Choosing moments to bound the energy of a nine-site piece of the triangular lattice in the Hubbard model

The sites, with one orbital each, lie on a triangular grid:

 1           2
   3   4   5   6
     7   8
       9

The 13 nearest-neighbour bonds are 3–4–5–6, 7–8–9, 1–3, 2–5, 2–6, 3–7, 4–7, 4–8, 5–8 and 7–9. The Hamiltonian is H = −t Σ hᵢⱼ + U Σ nᵢ↑nᵢ↓, where hᵢⱼ = Σσ (c†ᵢσ cⱼσ + h.c.) hops along a bond. Here t = 1 and U = 2, so energies are in units of t.

E₀ is the lowest energy of this finite lattice model with nine electrons. Which of 10 families of constraints raise a lower bound on it most cheaply?

Bounds are rounded outwards (lower ones down, upper ones up). Unless stated otherwise, gaps and percentages come from the printed numbers.

The one-electron levels are −3.363, −1.917, −1.041, −0.163, 0.377, 1, 1.488, 1.770 and 1.848, so nine free electrons leave an open shell, with one in the orbital at 0.377, at a total of −12.59. With the interaction, the best determinant found gives E₀ ≤ −8.1983, and a Lanczos vector of spin 1/2 over 15,876 determinants gives E₀ ≤ −8.6936. Their difference, 0.4953, serves as the correlation energy.

A ground state chosen with total Sᶻ = ½ makes the matrix ⟨A†B⟩ positive semidefinite for A, B in any list of operators, and has ⟨A†(Σnᵢ − 9)⟩ = ⟨A†(Sᶻ − ½)⟩ = 0, so the least ⟨H⟩ under these conditions is a lower bound. The first list has 1, cᵢσ, nᵢ, nᵢ↑nᵢ↓, cᵢ↑cᵢ↓, the spins Sᵢ and their adjoints. Averaging over the symmetry (2↔6) leaves 398 unknown moments, and the bound is −12.2914. No state has the optimal moments found. They make site 3 empty, single and double with probabilities p₀ = 0.000, p₁ = 1.000 and p₂ = 0.000, for which Cauchy–Schwarz limits √(⟨h₁₃⟩² + ⟨h₃₄⟩² + ⟨h₃₇⟩²) to √(8p₁)(√p₀ + √p₂) = 0.00, yet they have √(1.391² + 0.889² + 0.921²) = 1.89.

At site 3 the equations of motion are
  [c₃↑, H] = −c₁↑ − c₄↑ − c₇↑ + 2n₃↓c₃↑,
  [n₃↓c₃↑, H] = 2n₃↓c₃↑ − (n₃↓c₁↑ − S⁻₃c₁↓ + c†₁↓c₃↑c₃↓) − (n₃↓c₄↑ − S⁻₃c₄↓ + c†₄↓c₃↑c₃↓) − (n₃↓c₇↑ − S⁻₃c₇↓ + c†₇↓c₃↑c₃↓).
They suggest some of these 10 candidates, each taken together with adjoints, spin-rotated images and i ↔ j:
- Hubbard operators: nᵢ↓cᵢ↑ on the 9 sites
- bond hops: c†ᵢσ cⱼσ′ on the 13 bonds
- spin-dressed electrons: Sᶻᵢcⱼ↑ + S⁻ᵢcⱼ↓ on the 13 bonds
- pair-dressed holes: c†ⱼ↓cᵢ↑cᵢ↓ on the 13 bonds
- spin-dressed Hubbard operators: Sᶻᵢ(nⱼ↓ − ½)cⱼ↑ + S⁻ᵢ(nⱼ↑ − ½)cⱼ↓ on the 13 bonds
- distant spin dressings: Sᶻᵢcₖ↑ + S⁻ᵢcₖ↓ on the 12 pairs i, k two bonds apart
- distant hops: c†ᵢσ cₖσ′ on the 12 pairs i, k two bonds apart
- two-site density matrices: ρ ⪰ 0 on the 13 bonds
- three-site density matrices: ρ ⪰ 0 on the 20 connected triples
- stationarity conditions: ⟨[H, A†B]⟩ = 0, true of any eigenstate, for A and B of the form cᵢ↑ or nᵢ↓cᵢ↑

Each round tries every candidate left. The table gives the share of the remaining gap that it closes, and in brackets the moments that it adds. Of those that close at least 2% and a third of the round's largest share, the best per added moment is kept. A row ends when its family is kept, and too large means over 3500 moments. We stop after five rounds. Figures for sets whose bounds aren't printed use unrounded values.

candidate | round 1 | round 2 | round 3 | round 4 | round 5
Hubbard operators | 86% (172) | 78% (102)
bond hops | 85% (1164) | 76% (1118) | 29% (1118) | 9% (932) | too large
spin-dressed electrons | <0.1% (846) | 31% (776) | 66% (1031)
pair-dressed holes | 43% (717) | 10% (671) | 18% (953) | 30% (1551) | too large
spin-dressed Hubbard operators | 0.1% (938) | 7% (868) | 23% (1031) | 36% (1511) | too large
distant spin dressings | <0.1% (700) | 9% (700) | 20% (882) | 43% (1620)
distant hops | 15% (1014) | 21% (1014) | <0.1% (974) | 1% (845) | too large
two-site density matrices | 42% (70)
three-site density matrices | 76% (3031) | 59% (2961) | 40% (2901) | too large | too large
stationarity conditions | 0% (226) | 1% (204) | 4% (166) | 4% (166) | 2% (166)

round | added | moments | largest block | seconds for the kept set | E₀ ≥ | gap/correlation energy
1 | two-site density matrices | 468 | 23 | 0.8 | −10.7841 | 422%
2 | Hubbard operators | 570 | 23 | 0.3 | −9.1478 | 92%
3 | spin-dressed electrons | 1601 | 39 | 2.4 | −8.8491 | 31%
4 | distant spin dressings | 3221 | 59 | 13 | −8.7824 | 18%
5 | stationarity conditions | 3387 | 59 | 19 | −8.7806 | 18%

The spin-dressed electrons work together with the two-site density matrices: they raise the bound by under 0.001 in round 1, but by 0.648 in round 2. Once the Hubbard operators are in, the gain from bond hops falls from 1.595 to 0.132. Leaving one family out of the final set multiplies its gap by 1.03 (two-site density matrices), 16 (Hubbard operators), 4.0 (spin-dressed electrons), 1.72 (distant spin dressings) and 1.02 (stationarity conditions).

Here are some uncertified moments of the optima found, beside the symmetry-averaged trial state's. Some spin correlations are left out.

moment | round 1 | round 2 | round 5 | trial state
⟨n₁⟩ | 1.010 | 1.053 | 1.091 | 1.101
⟨n₂⟩ | 0.991 | 0.959 | 0.897 | 0.887
⟨n₃⟩ | 0.995 | 1.053 | 1.071 | 1.077
⟨n₄⟩ | 1.001 | 0.996 | 1.022 | 1.026
⟨n₅⟩ | 0.996 | 0.980 | 0.978 | 0.973
⟨n₇⟩ | 0.973 | 0.958 | 0.963 | 0.957
⟨n₈⟩ | 0.983 | 0.962 | 0.968 | 0.969
⟨n₁↑n₁↓⟩ | 0.071 | 0.118 | 0.156 | 0.168
⟨n₂↑n₂↓⟩ | 0.082 | 0.110 | 0.114 | 0.115
⟨n₃↑n₃↓⟩ | 0.065 | 0.204 | 0.227 | 0.238
⟨n₄↑n₄↓⟩ | 0.057 | 0.146 | 0.199 | 0.213
⟨n₅↑n₅↓⟩ | 0.080 | 0.152 | 0.184 | 0.192
⟨n₇↑n₇↓⟩ | 0.061 | 0.127 | 0.161 | 0.171
⟨n₈↑n₈↓⟩ | 0.068 | 0.136 | 0.172 | 0.185
⟨h₁₃⟩ | 1.141 | 1.248 | 1.179 | 1.153
⟨h₂₅⟩ | 0.767 | 0.765 | 0.689 | 0.678
⟨h₂₆⟩ | 1.352 | 1.343 | 1.573 | 1.616
⟨h₃₄⟩ | 0.981 | 0.866 | 0.873 | 0.876
⟨h₃₇⟩ | 1.048 | 0.903 | 0.951 | 0.981
⟨h₄₅⟩ | 1.007 | 0.948 | 1.045 | 1.071
⟨h₄₇⟩ | 0.605 | 0.584 | 0.518 | 0.501
⟨S₁·S₃⟩ | – | – | −0.240 | −0.215
⟨S₂·S₅⟩ | – | – | −0.055 | −0.048
⟨S₂·S₆⟩ | – | – | −0.411 | −0.412
⟨S₃·S₄⟩ | – | – | −0.102 | −0.099
⟨S₃·S₇⟩ | – | – | −0.131 | −0.134
⟨S₄·S₅⟩ | – | – | −0.152 | −0.149

With the multipliers checked in interval arithmetic, the families kept give −8.7806 ≤ E₀ ≤ −8.6936. For other values of U, here is the bracket with the first list and Hubbard operators, and the share of it that one more family closes. Families that would need 1800 moments or more in the original model are left out.

U | −8 | −2 | 1 | 4 | 8 | 16
E₀ ≤ | −37.716 | −17.694 | −10.488 | −5.957 | −3.222 | −1.650
E₀ ≥ | −39.272 | −18.133 | −10.639 | −7.200 | −4.887 | −2.868
bond hops | 7% | 24% | 26% | 24% | 22% | 22%
spin-dressed electrons | 13% | 31% | 68% | 65% | 69% | 78%
pair-dressed holes | 26% | 31% | 24% | 10% | 6% | 4%
spin-dressed Hubbard operators | 6% | 12% | 16% | 22% | 34% | 65%
distant spin dressings | 7% | 13% | 26% | 12% | 8% | 6%
distant hops | 0% | 0% | 0% | 0% | 0% | 0%
two-site density matrices | 14% | 13% | 12% | 8% | 7% | 8%
stationarity conditions | 2% | 2% | 1% | 0.3% | 0.3% | 1%